Casimir bounds for Mn₈ as a polyhedron of 8 triangles and 1 hexagon

All 8 sites are Mn³⁺ (s = 2). H = Σ J Sᵢ·Sⱼ over 15 bonds (model values, cm⁻¹):
J = 20 on 1–3, 2–3, 5–7, 6–7
J = 4 on 1–2, 1–4, 2–8, 3–7, 4–5, 5–6, 6–8
J = −4 on 3–4, 3–8, 4–7, 7–8
Bound E₀, the lowest of its 390,625 energies, by splitting H into solvable pieces.

Bounds are rounded outwards (lower ones down, upper ones up). Gaps, the slack and its shares come from the printed numbers.

If H is a sum of pieces, E₀ is at least the sum of their lowest eigenvalues. S(A) sums the spins on the sites A, so S(A)² = Σ s(s+1) + 2Σ Sᵢ·Sⱼ. Two such spins of sizes a and b, coupled to c (written a ⊗ b → c), have S(A)·S(B) = [c(c+1) − a(a+1) − b(b+1)]/2. Images are under the 4 symmetries generated by (1 2)(4 8)(5 6) and (1 5)(2 6)(3 7).

Minimizing each bond, E₀ ≥ −7×4×2×(2 + 1) − 4×20×2×(2 + 1) − 4×4×2×2 = −712. That would need S₁·S(2,3,4) = −3×6 = −18, below its minimum −14.

A star is a site with some of its neighbours. A linear program shares the couplings among stars:
  2 S₁·S(2,3,4) ≥ −2×2×(6 + 1) = −28; likewise S₂·S(1,3,8), S₅·S(4,6,7) and S₆·S(5,7,8)
  2 S₃·S(1,2,7) ≥ −2×2×(6 + 1) = −28; likewise S₇·S(3,5,6)
  16 S₃·S(1,2) ≥ −16×2×(4 + 1) = −160; likewise S₇·S(5,6)
  2 S₄·S(1,5) ≥ −2×2×(4 + 1) = −20; likewise S₈·S(2,6)
  −4 S₃·S₄ ≥ −4×2×2 = −16; likewise S₃·S₈, S₄·S₇ and S₇·S₈
Pairs in several pieces get their full J: 2×2 = 4 on 1–2, 1–4, 3–7; 16 + 2×2 = 20 on 1–3 (and pairs equivalent by symmetry). So E₀ ≥ −4×28 − 2×28 − 2×160 − 2×20 − 4×16 = −592. No weights do better: ⟨Sᵢ·Sⱼ⟩ = −4 on 1–2, 3–7, 5–6; −5 on 1–3, 1–4, 2–3, 2–8, 4–5, 5–7, 6–7, 6–8; 4 on 3–4, 3–8, 4–7, 7–8 obeys all such inequalities at this energy. But it makes S(1,2,3)² = 18 + 2×(−4 − 2×5) = −10, below its minimum 0.

Adding triangles:
  2 S₃·S(1,2,7) ≥ −2×2×(6 + 1) = −28; likewise S₇·S(3,5,6)
  2 S(1,2,3)² ≥ 0; likewise S(5,6,7)²
  14 S₃·S(1,2) ≥ −14×2×(4 + 1) = −140; likewise S₇·S(5,6)
  4 S₄·S(1,5) ≥ −4×2×(4 + 1) = −40; likewise S₈·S(2,6)
  −4 S₃·S₄ ≥ −4×2×2 = −16; likewise S₃·S₈, S₄·S₇ and S₇·S₈
Pairs in several pieces get their full J: 14 + 4 + 2 = 20 on 1–3; 2×2 = 4 on 3–7 (and pairs equivalent by symmetry). Subtract the squares' s(s+1) terms, 12×6 = 72. So E₀ ≥ −2×28 − 2×140 − 2×40 − 4×16 − 72 = −552. Bicliques such as S(1,3)·S(2,4) gain nothing.

S(A)², S(B)² and S(A)·S(B) commute, so mixed pieces are solvable too, bonded or not:
  −4 S(3,7)·S(4,8) + 2 S(3,7)² is least at 4 ⊗ 4 → 8: −4×16 + 2×20 = −24
  4 S₁·S(3,4) ≥ −4×2×(4 + 1) = −40; likewise S₂·S(3,8), S₅·S(4,7) and S₆·S(7,8)
  16 S₃·S(1,2) + 2 S(1,2)² is least at 2 ⊗ 4 → 2: 16×(−10) + 2×20 = −120 [2 images]
Pairs in several pieces get their full J: 16 + 4 = 20 on 1–3 (and pairs equivalent by symmetry). Subtract the squares' s(s+1) terms, 12×6 = 72. So E₀ ≥ −24 − 4×40 − 2×120 − 72 = −496.

Any state's mean energy bounds E₀ from above. A collinear state with 3, 4, 7, 8 down frustrates 1–2, 3–7, 5–6 and gives −4×80 − 8×16 + 3×16 = −400. In a coupled state Sᵢ acts as gᵢS(A) (projection theorem), with g = 1 at first. Joining A to B adds the energy K times the product S(A)·S(B), where K = Σ J gᵢgⱼ over the bonds between them:
  Align S(1,2) to 4: g = 1/2, inner bonds 4×4 = 16.
  Align S(4,8) to 4: g = 1/2.
  Align S(5,6) to 4: g = 1/2, inner bonds 4×4 = 16.
  S(1,2) with S₃, 4 ⊗ 2 → 2: product (6 − 20 − 6)/2 = −10, K = 2×20×(1/2) = 20, energy −200; g scales by (20 − 10)/6 = 5/3 and −2/3.
  S(1,2,3) with S(4,8), 2 ⊗ 4 → 2: product (6 − 6 − 20)/2 = −10, K = 2×4×(1/2)×(5/6) − 2×4×(−2/3)×(1/2) = 6, energy −60; g scales by (6 − 10)/6 = −2/3 and 5/3.
  S(1,2,3,4,8) with S₇, 2 ⊗ 2 → 4: product (20 − 6 − 6)/2 = 4, K = 4×(4/9) − 2×4×(5/6) = −44/9, energy −176/9; g scales by 1/2 and 1/2.
  S(1,2,3,4,7,8) with S(5,6), 4 ⊗ 4 → 0: product (0 − 20 − 20)/2 = −20, K = 2×4×(5/12)×(1/2) + 2×20×(1/2)×(1/2) = 35/3, energy −700/3.
So E₀ ≤ 2×16 − 200 − 60 − 176/9 − 700/3 = −4328/9, with S = 0.

method | certified E₀ | relative gap to −485.00
15 bonds | ≥ −712.00 | 47%
+ 90 stars | ≥ −592.00 | 22%
+ 8 triangles | ≥ −552.00 | 14%
+ 9 bicliques | ≥ −552.00 | 14%
7 pieces as above | ≥ −496.00 | 2.3%
SDP, ⟨O†O⟩ ≥ 0 for O linear in the spins (10 moments, <0.1 s) | ≥ −600.01 | 24%
SDP, O quadratic (128 moments, 0.1 s) | ≥ −485.81 | 0.17%
collinear | ≤ −400.00 | 18%
coupled | ≤ −480.88 | 0.85%
matrix-product state (58 multiplets kept, S = 0, 0.5 s) | ≤ −485.00 | 0

Uncertified ⟨Sᵢ·Sⱼ⟩, averaged over images, in the matrix-product state (coupled state in brackets): 3.93 (4.00) on 1–2, −4.97 (−5.00) on 1–3, −4.52 (−4.17) on 1–4, 3.54 (3.33) on 3–4, 2.45 (1.78) on 3–7. The last split's slack, −485 + 496 = 11, divides among its pieces by how far their means in that state (from unrounded correlations) exceed their minima:
piece | mean | minimum | share with images
4 S₁·S(3,4) | −37.94 | −40 | 75%
16 S₃·S(1,2) + 2 S(1,2)² | −119.20 | −120 | 15%
−4 S(3,7)·S(4,8) + 2 S(3,7)² | −22.84 | −24 | 11%
Rounding makes the shares total 101%.